Critical couplings of the tail 1/r⁶ − 1/r¹⁰ outside a hard core, from Birman–Schwinger traces

In the continuum in three dimensions, H = −∇² − g v(r) (ħ = 1, mass ½), with v(r) = 1/r⁶ − 1/r¹⁰ outside a hard core at r = 1, where the wavefunction vanishes. Bound states with ℓ = 0 appear at couplings g₁ < g₂ < …. Bound the first two from the sums Tₙ = Σⱼ gⱼ⁻ⁿ, then repeat for ℓ = 1 and for ℓ = 2.

Bounds are rounded outwards (lower ones down, upper ones up). Percentages come from the printed numbers.

At zero energy the decaying radial function is f/r, with f″ = −g v f and f(∞) = 1. It fits the core when the Jost function D(g) = f(1) vanishes. In f = Σ(−g)ⁿfₙ, with f₀ = 1, the step from v fₙ to fₙ₊₁ turns r^(−p) into r^(2−p)/((p − 2)(p − 1)). With D = Σ(−g)ⁿdₙ:

v f₀ = 1/r⁶ − 1/r¹⁰
f₁ = 1/(20r⁴) − 1/(72r⁸)
d₁ = 1/20 − 1/72 = 13/360 ≈ 0.03611111
v f₁ = 1/(20r¹⁰) − 23/(360r¹⁴) + 1/(72r¹⁸)
f₂ = 1/(1440r⁸) − 23/(56160r¹²) + 1/(19584r¹⁶)
d₂ = 1/1440 − 23/56160 + 1/19584 = 1283/3818880 ≈ 0.0003359624
d₃ = 53/37739520, d₄ ≈ 3.320949×10⁻⁹, d₅ ≈ 5.043749×10⁻¹², d₆ ≈ 5.332414×10⁻¹⁵

Decimals are shown rounded, and later steps use unrounded values. D is the determinant Π(1 − g/gⱼ) of a positive kernel, so T₁ = d₁, T₂ = d₁T₁ − 2d₂, and so on by Newton's identities:

T₂ = 169/129600 − 1283/1909440 = 2263/3580200 ≈ 0.0006320876
T₃ = 2263/99144000 − 1283/105753600 + 53/12579840 = 16811/1127763000 ≈ 0.00001490650
T₄ ≈ 5.382903×10⁻⁷ − 2.123576×10⁻⁷ + 5.071312×10⁻⁸ − 1.328380×10⁻⁸ ≈ 3.633620×10⁻⁷
T₅ ≈ 8.906358×10⁻⁹, T₆ ≈ 2.185277×10⁻¹⁰

Positivity means Tₙ^(−1/n) < g₁ < Tₙ₋₁/Tₙ. By Bonferroni's inequalities, the first zero of D cut off at order n is a lower bound for odd n and an upper one for even n. A validated node count gives 40.7461538 < g₁ < 40.7461539, and brackets give each printed bound's relative error, from the middle of that interval.

n | Tₙ^(−1/n) | Tₙ₋₁/Tₙ | zero at order n
1 | 27.6 (32%) | none | 27.6 (32%)
2 | 39.77 (2.4%) | 57.2 (40%) | none
3 | 40.63 (0.29%) | 42.5 (4.3%) | 40.20 (1.3%)
4 | 40.730 (0.040%) | 41.03 (0.70%) | 40.783 (0.090%)
5 | 40.7436 (0.0063%) | 40.799 (0.13%) | 40.7445 (0.0041%)
6 | 40.74574 (0.0010%) | 40.757 (0.027%) | 40.746205 (0.00013%)

Four traces also define a 2×2 Ritz problem, (T₁ − gT₂)(T₃ − gT₄) = (T₂ − gT₃)², or g² − 495.0184g + 18568.00 = 0. Its roots G₁ ≈ 40.887 and G₂ ≈ 454.13 give g₁ ≤ 40.89, 2.0 times closer than T₃/T₄, and g₂ ≤ 455. Taking G₂⁻⁴ ≈ 2.35×10⁻¹¹ out of T₄ raises that trace's bound from 40.73006 to g₁ ≥ 40.73072, which removes 4.1% of its error. Taking G₁⁻² ≈ 0.00059818 out of T₂ gives g₂ ≥ 171, which is 17% below the node count's g₂ ≈ 205.96.

For ℓ = 1, the divisor is (p − 2)(p + 1):
v f₀ = 1/r⁶ − 1/r¹⁰
f₁ = 1/(28r⁴) − 1/(88r⁸)
d₁ = 1/28 − 1/88 = 15/616 ≈ 0.02435065
v f₁ = 1/(28r¹⁰) − 29/(616r¹⁴) + 1/(88r¹⁸)
f₂ = 1/(2464r⁸) − 29/(110880r¹²) + 1/(26752r¹⁶)
d₂ = 1/2464 − 29/110880 + 1/26752 = 1531/8426880 ≈ 0.0001816805
d₃ = 45457/69774566400, d₄ ≈ 1.369846×10⁻⁹
T₂ = 225/379456 − 1531/4213440 = 9311/40554360 ≈ 0.0002295931
T₃ = 9311/1665432384 − 1531/346063872 + 45457/23258188800 ≈ 3.121153×10⁻⁶
T₄ ≈ 7.6002101×10⁻⁸ − 4.1712590×10⁻⁸ + 1.5864054×10⁻⁸ − 5.479386×10⁻⁹ ≈ 4.467418×10⁻⁸
Then g² − 720.4737g + 45196.48 = 0, so 68.785 ≤ g₁ ≤ 69.43 and, from T₂, 212 ≤ g₂ ≤ 652.

For ℓ = 2, the divisor is (p − 2)(p + 3):
v f₀ = 1/r⁶ − 1/r¹⁰
f₁ = 1/(36r⁴) − 1/(104r⁸)
d₁ = 1/36 − 1/104 = 17/936 ≈ 0.01816239
v f₁ = 1/(36r¹⁰) − 35/(936r¹⁴) + 1/(104r¹⁸)
f₂ = 1/(3744r⁸) − 35/(190944r¹²) + 1/(34944r¹⁶)
d₂ = 1/3744 − 35/190944 + 1/34944 = 601/5346432 ≈ 0.0001124114
d₃ ≈ 3.515439×10⁻⁷, d₄ ≈ 6.636309×10⁻¹⁰
T₂ = 289/876096 − 601/2673216 = 1369/13031928 ≈ 0.0001050497
T₃ = 1369/717522624 − 601/294368256 + 163517/155046528000 ≈ 9.209252×10⁻⁷
T₄ ≈ 1.67262059×10⁻⁸ − 1.18087846×10⁻⁸ + 6.3848792×10⁻⁹ − 2.6545237×10⁻⁹ ≈ 8.647777×10⁻⁹
Then g² − 999.6420g + 94307.00 = 0, so 103.70 ≤ g₁ ≤ 105.5 and, from T₂, 256 ≤ g₂ ≤ 895.

In these two cases node counts give g₁ ≈ 68.864 and 103.96, and g₂ ≈ 266.29 and 333.74, so g₂/g₁ goes from 5.05 to 3.87 and 3.21. Bargmann's 1/T₁ now falls short of g₁ by 40% and 47%, and T₂^(−1/2) by 4.2% and 6.1%. Since 105.5 < 171, the first ℓ = 2 level binds before the second ℓ = 0 level.